Quantum bond vibrations in a C₂₂H₁₆ skeleton with two six-membered rings and two eight-membered rings

In a Su–Schrieffer–Heeger model without Coulomb terms, 22 π electrons in all, each of spin ½, move on 22 carbon atoms, bonded along 1–2–3–4–5–6–7–8–9–10–11–12–13–14–15–16–17–18–1, 4–15, 8–13, 10–22–21–20–19–11. The one-electron matrix h has −t on each of the 25 bonds, and each t is the coordinate of its own untruncated oscillator, with the potential (t − 1)²/κ and the quantum ω. In units of an unstrained bond's hopping, κ = 1 and ω = 0.1. Enclose the ground energy E, counted from the free oscillators' zero-point energy.

Bounds are rounded outwards (lower ones down, upper ones up), and both terms of a bond's energy are rounded so as to lower it. The tables' gaps come from the printed numbers.

At t = 1, det(x + h) = x²² − 25x²⁰ + 266x¹⁸ − 1580x¹⁶ + 5772x¹⁴ − 13450x¹² + 20020x¹⁰ − 18470x⁸ + 9830x⁶ − 2617x⁴ + 270x² − 9. The occupied Hückel levels are −2.429, −2.207, −1.878, −1.660, −1.597, −1.387, −1.238, −1.135, −0.696, −0.316, −0.262, which give −29.610. A Lewis structure that doubles 1–18, 2–3, 4–5, 6–7, 8–9, 10–22, 11–19, 12–13, 14–15, 16–17, 20–21, at t = 2, gives E ≤ −11·3 = −33.

At any geometry the electrons' energy is at least −tr|X|, with X = h − μ, and tr|X| ≤ tr(A + XA⁻¹X)/2 for every matrix A > 0. That is quadratic in the t's, so H lies above a set of softened harmonic oscillators. For μ = 0 and a diagonal A, each atom adds −A/2. A bond gains −ct², with c the mean of 1/A on its two atoms, and its ground energy is −c/(1 − κc) + (ω/2)(√(1 − κc) − 1).
A = 2.5, as in McClelland's bound, gives E ≥ −22·1.25 − 25(0.6667 + 0.0113) = −44.45. Better, take A = 2.4 on the 16 atoms with two bonds and 2.8 on the six atoms with three bonds:
ten bonds of type 2–2: c = 5/12, 1 − κc = 7/12, energy −0.7143 − 0.0119
twelve bonds of type 2–3: c = 65/168, 1 − κc = 103/168, energy −0.6311 − 0.0109
three bonds of type 3–3: c = 5/14, 1 − κc = 9/14, energy −0.5556 − 0.01
So E ≥ −(16·2.4 + 6·2.8)/2 − 10·0.7262 − 12·0.642 − 3·0.5656 = −44.2628.

From above, relaxing the bonds to t = 1 + κp, with p the bond order, moves the levels to −3.80, −3.45, −2.99, −2.72, −2.56, −2.28, −2.00, −1.75, −1.19, −0.74, −0.67, at an elastic cost of 9.459. From the unrounded levels, that determinant gives E ≤ −38.805, and mixing in states with one phonon and one electron–hole pair gives E ≤ −38.906 (50 ms). The unrounded levels' HOMO–LUMO gap goes from 0.524 to 1.335. The tables give upper minus lower bound relative to the upper bound's gain over Hückel, here 9.296. The choice A = |X|, with μ at the Fermi level, makes the inequality exact at one geometry. At the relaxed one its diagonal is 2.11, 2.12, 2.08, 2.37, 2.03, 2.16, 2.06, 2.43, 2.06, 2.47, 2.48, 2.05, 2.44, 1.99, 2.40, 2.08, 2.13, 2.11, 2.14, 2.20, 2.20, 2.14. The first two rows are worked above, and each later bound is a separate certificate with a full matrix A.
A | E ≥ | gap
a number | −44.45 | 60%
by number of bonds | −44.2628 | 58%
|X| with every t ≈ 1.59 | no bound: the oscillators are unstable | undefined
|X| at the relaxed geometry | −39.304 | 4.3%
optimized (10 ms) | −39.294 | 4.2%

At the relaxed geometry the comparison potential touches the true one and is convex, so for classical nuclei that geometry is the global minimum (to 10⁻⁶ in energy). The optimized A leaves frequencies of 0.32 to 0.80 times ω. Against the determinant it loses 0.489, 1.9% of that in the potential's minimum and 98.1% in zero-point energy, while the phonon admixture gains 0.101. Uncertified:
bonds | Hückel p | relaxed t | mean t in the lower bound
1–2 | 0.59 | 1.42 | 1.46
1–18 | 0.67 | 1.83 | 1.78
2–3 | 0.68 | 1.83 | 1.78
3–4 | 0.55 | 1.40 | 1.43
4–5 | 0.67 | 1.81 | 1.75
4–15 | 0.33 | 1.27 | 1.29
5–6 | 0.56 | 1.40 | 1.45
6–7 | 0.74 | 1.86 | 1.81
7–8 | 0.47 | 1.35 | 1.38
8–9 | 0.65 | 1.73 | 1.71
8–13 | 0.47 | 1.47 | 1.46
9–10, 11–12 | 0.56 | 1.52 | 1.53
10–11 | 0.50 | 1.55 | 1.53
10–22, 11–19 | 0.56 | 1.54 | 1.53
12–13 | 0.65 | 1.73 | 1.70
13–14 | 0.48 | 1.36 | 1.39
14–15 | 0.70 | 1.82 | 1.78
15–16 | 0.54 | 1.39 | 1.42
16–17 | 0.69 | 1.83 | 1.79
17–18 | 0.59 | 1.42 | 1.45
19–20, 21–22 | 0.72 | 1.75 | 1.74
20–21 | 0.60 | 1.57 | 1.56

one change | range of relaxed t | E ≥, relaxed A | E ≥, optimized A | E ≤ | gap
ω = 0.03 | as above | −38.955 | −38.954 | −38.836 | 1.3%
ω = 0.3 | as above | −40.300 | −40.217 | −39.078 | 12%
ω = 0.5 | as above | −41.296 | −41.079 | −39.223 | 19%
ω = 1 | as above | −43.786 | −43.048 | −39.513 | 36%
κ = 0.1 | 1.03 to 1.07 | −30.584 | −30.583 | −30.528 | 6.0%
κ = 0.2 | 1.06 to 1.15 | −31.554 | −31.552 | −31.447 | 5.7%
κ = 0.3 | 1.09 to 1.23 | −32.522 | −32.518 | −32.367 | 5.5%
κ = 1.2 | 1.32 to 2.05 | −41.260 | −41.250 | −40.817 | 3.9%
κ = 1.5 | 1.38 to 2.35 | −44.220 | −44.208 | −43.721 | 3.5%